Ground-state conditions on ⟨Z⟩ for the spin-1/2 XXZ model in a field on the line graph of the martini lattice, J = (1, 1, 1), Δ = 2, h = 7

Spins 1/2 with Pauli matrices X, Y, Z sit on the infinite line graph of the martini lattice (a site on each of its bonds, with two sites joined if those bonds meet). Its 2D cell has six sites (A1 to A3, B1 to B3), and A2(1,−1) is A2 shifted by (1,−1) cells. Each cell's twelve bonds form three symmetry classes:
class 1, J₁ = 1: A1–B1, A1–B2, A2–B1, A2–B3, A3–B2, A3–B3 (making hexagons)
class 2, J₂ = 1: B1–B2, B1–B3, B2–B3 (making triangles)
class 3, J₃ = 1: A1–A2(1,−1), A1–A3(0,−1), A2–A3(−1,0) (making triangles)
H = Σ J (XᵢXⱼ + YᵢYⱼ + Δ ZᵢZⱼ) − h Σ Zᵢ counts each bond once, with Δ = 2 and h = 7. Bound m(B), the mean of ⟨Z⟩ over the B sites, from both sides, for every periodic state that has the least energy per site, e.

Bounds and ranges are rounded outwards (lower ends down, upper ends up), and a tiny safety margin can shift even round values. Widths and percentages come from the printed numbers.

Let t₁, t₂, t₃ be the means of ⟨XX + YY⟩ over each class, z₁, z₂, z₃ those of ⟨ZZ⟩ over each class and m(A), m(B) those of ⟨Z⟩ over each letter's sites. Then e = t₁ + 0.5 t₂ + 0.5 t₃ + 2z₁ + z₂ + z₃ − 3.5 m(A) − 3.5 m(B). Averaged over spin rotations about z, a bond has ⟨XX⟩ = ⟨YY⟩ = t/2. A ground state is stationary, ⟨[H, O]⟩ = 0 for any local O. It is also stable, ⟨P†[H, P]⟩ ≥ 0, as no local operator P can lower its energy (Bratteli–Kishimoto–Robinson). Both conditions are linear in the state, so they survive averaging over symmetries.

Call B1 site 0 and its neighbours A1, A2, B2, B3 sites 1 to 4. Then
  [H, X₀]/2i = −7Y₀ + 2Y₀Z₁ + 2Y₀Z₂ + 2Y₀Z₃ + 2Y₀Z₄ − Z₀Y₁ − Z₀Y₂ − Z₀Y₃ − Z₀Y₄
  [H, Y₀]/2i = 7X₀ − 2X₀Z₁ − 2X₀Z₂ − 2X₀Z₃ − 2X₀Z₄ + Z₀X₁ + Z₀X₂ + Z₀X₃ + Z₀X₄
For P = aX₀ + ibY₀, stability reads a²(7m(B) − 4z₁ − 4z₂ − t₁ − t₂) + 2ab(−7 + 4m(A) + 4m(B)) + b²(7m(B) − 4z₁ − 4z₂ − t₁ − t₂) ≥ 0 for all real a and b. In particular a = ±b gives 22m(B) − 8z₁ − 8z₂ − 2t₁ − 2t₂ − 14 + 8m(A) ≥ 0 and 6m(B) − 8z₁ − 8z₂ − 2t₁ − 2t₂ + 14 − 8m(A) ≥ 0.
Stationarity of Y₀X₁, with equivalent strings merged and A2(1,−1) as site 5 and A3(0,−1) as site 6, is
  m(B) − m(A) − 2⟨X₀X₁Z₂⟩ + ⟨X₀X₁Z₃⟩ − 2⟨X₀X₁Z₄⟩ + 2⟨Y₀Y₁Z₅⟩ + 2⟨Y₀Y₁Z₆⟩ − ⟨Y₀Z₁Y₃⟩ − ⟨Y₀Z₁Y₅⟩ − ⟨Y₀Z₁Y₆⟩ + ⟨Z₀X₁X₂⟩ + ⟨Z₀X₁X₄⟩ = 0.

Any state bounds e from above. These repeat a unit along the given cell vectors, perhaps with commuting or disjoint gates on top, so that interval arithmetic can evaluate them on the infinite lattice.
optimized unit | repeated by | e ≤
six unentangled spins | (1,0) (0,1) | −3.6666
six spins with 12 commuting gates exp(−iθSᶻSᶻ), one a bond, in local axes | (1,0) (0,1) | −4.0799
two 12-site clusters | (2,−2) (1,1) | −4.1267
one 12-site cluster joined by two 4-site gates | (1,0) (1,−2) | −4.1598

The matrix ⟨P†Q⟩ over any list of operators is positive semidefinite in every state. A ground state averaged over symmetries keeps its energy, so entries can be equated under translations and 6 point operations, and many vanish or coincide by spin symmetries and time reversal. Optimizing over the remaining entries, or moments, is a semidefinite program, whose dual certificate is verified in interval arithmetic. Lists are centred on A1 and B1, with 1 included, and reach is the sum of an operator's sites' distances from the centre, in bonds. This positivity uses X, Y, Z to reach 3 (66+60); H's own bond strings to reach 4 (54+45); other Pauli strings on bonds to reach 3 (84+78); products of spins two steps apart to reach 2 (99+72). Stability uses X, Y, Z to reach 2 (36+30); bond strings to reach 1 (36+36). The equations come from those short products O of two listed operators whose commutator needs no new moment. Each row minimizes and maximizes m(B), and also e where no trial energy is assumed.
row | constraints | moments | equations | m(B) | width, of the possible 2 | e | seconds for m(B)
1 | positivity, and e at most the unentangled state's | 1484 | 0 | −0.066 to 1.000 | 53% | ≥ −4.3512 | 6
2 | positivity, and e at most the best trial state's | 1484 | 0 | 0.203 to 0.741 | 27% | ≥ −4.3512 | 5
3 | positivity and stationarity, with no trial state | 1484 | 68 | −1.000 to 1.000 | 100% | −4.3488 to 11.0001 | 4
4 | row 3, and stability for P on one site | 1484 | 68 | 0.120 to 0.991 | 44% | −4.3488 to −3.0624 | 7
5 | row 3, and stability for sums of one-site operators | 1484 | 68 | 0.132 to 0.968 | 42% | −4.3488 to −3.1254 | 6
6 | row 5, with bond strings in those sums | 1484 | 68 | 0.206 to 0.875 | 33% | −4.3483 to −3.4980 | 8
7 | row 6 without stationarity | 1484 | 0 | 0.204 to 0.886 | 34% | −4.3504 to −3.4938 | 6
8 | row 6, and e at most the best trial state's | 1484 | 68 | 0.255 to 0.701 | 22% | ≥ −4.3483 | 7
9 | row 8 with longer lists | 3362 | 229 | 0.281 to 0.694 | 21% | ≥ −4.3305 | 56

A row inherits any bound of a row whose constraints it includes, where that is tighter than its own solve gave. Row 9 takes other Pauli strings on bonds to reach 4 (108+90); three-spin products to reach 2 (162+162) for positivity and X, Y, Z to reach 3 (66+60); bond strings to reach 2 (54+63) for stability. The trial energy alone (row 2) leaves a window of 0.538, stability and stationarity alone (row 6) leave 0.669, and together (row 8) they leave 0.446. With no wavefunction at all, the conditions prove e ≤ −3.4980, which is weaker than even the unentangled state.

The rows' certificates aren't printed. Row 9 gives the best lower bound on e, and a trial state the best upper one. So −4.3305 ≤ e ≤ −4.1598, which is 0.4932 to 0.6639 below the unentangled state's −3.6666. Diagonalizing 12 sites with periods (1,0) (1,−2) gives an uncertified −4.2171.
The result is 0.281 ≤ m(B) ≤ 0.694, from row 9. The unentangled state has 0.333, and the best trial state has 0.499. Row 8 also bounds other symmetry-averaged means:
mean | proved range
t₁ | −0.796 to −0.180
t₂ | −0.583 to 0.262
t₃ | −0.643 to −0.132
XX on A1–B3 (2 steps apart) | −0.168 to 0.320
XX on A1–B3(0,−1) (2 steps apart) | −0.181 to 0.318
XX on A1–B1(0,−1) (3 steps apart) | −0.262 to 0.238

At other fields, row 6 needs no trial state to give:
h | m(B) | e | width of e's range, relative to its lower end
1 | −0.423 to 0.558 | −2.6426 to −1.2178 | 54%
3 | −0.227 to 0.650 | −2.9908 to −1.5923 | 47%
5 | −0.060 to 0.746 | −3.5971 to −2.3698 | 34%
9 | 0.374 to 0.970 | −5.3563 to −5.0152 | 6.4%
11 | 0.999 to 1.000 | −7.0001 to −6.9999 | 0.0029%
15 | 0.999 to 1.000 | −11.0003 to −10.9997 | 0.0055%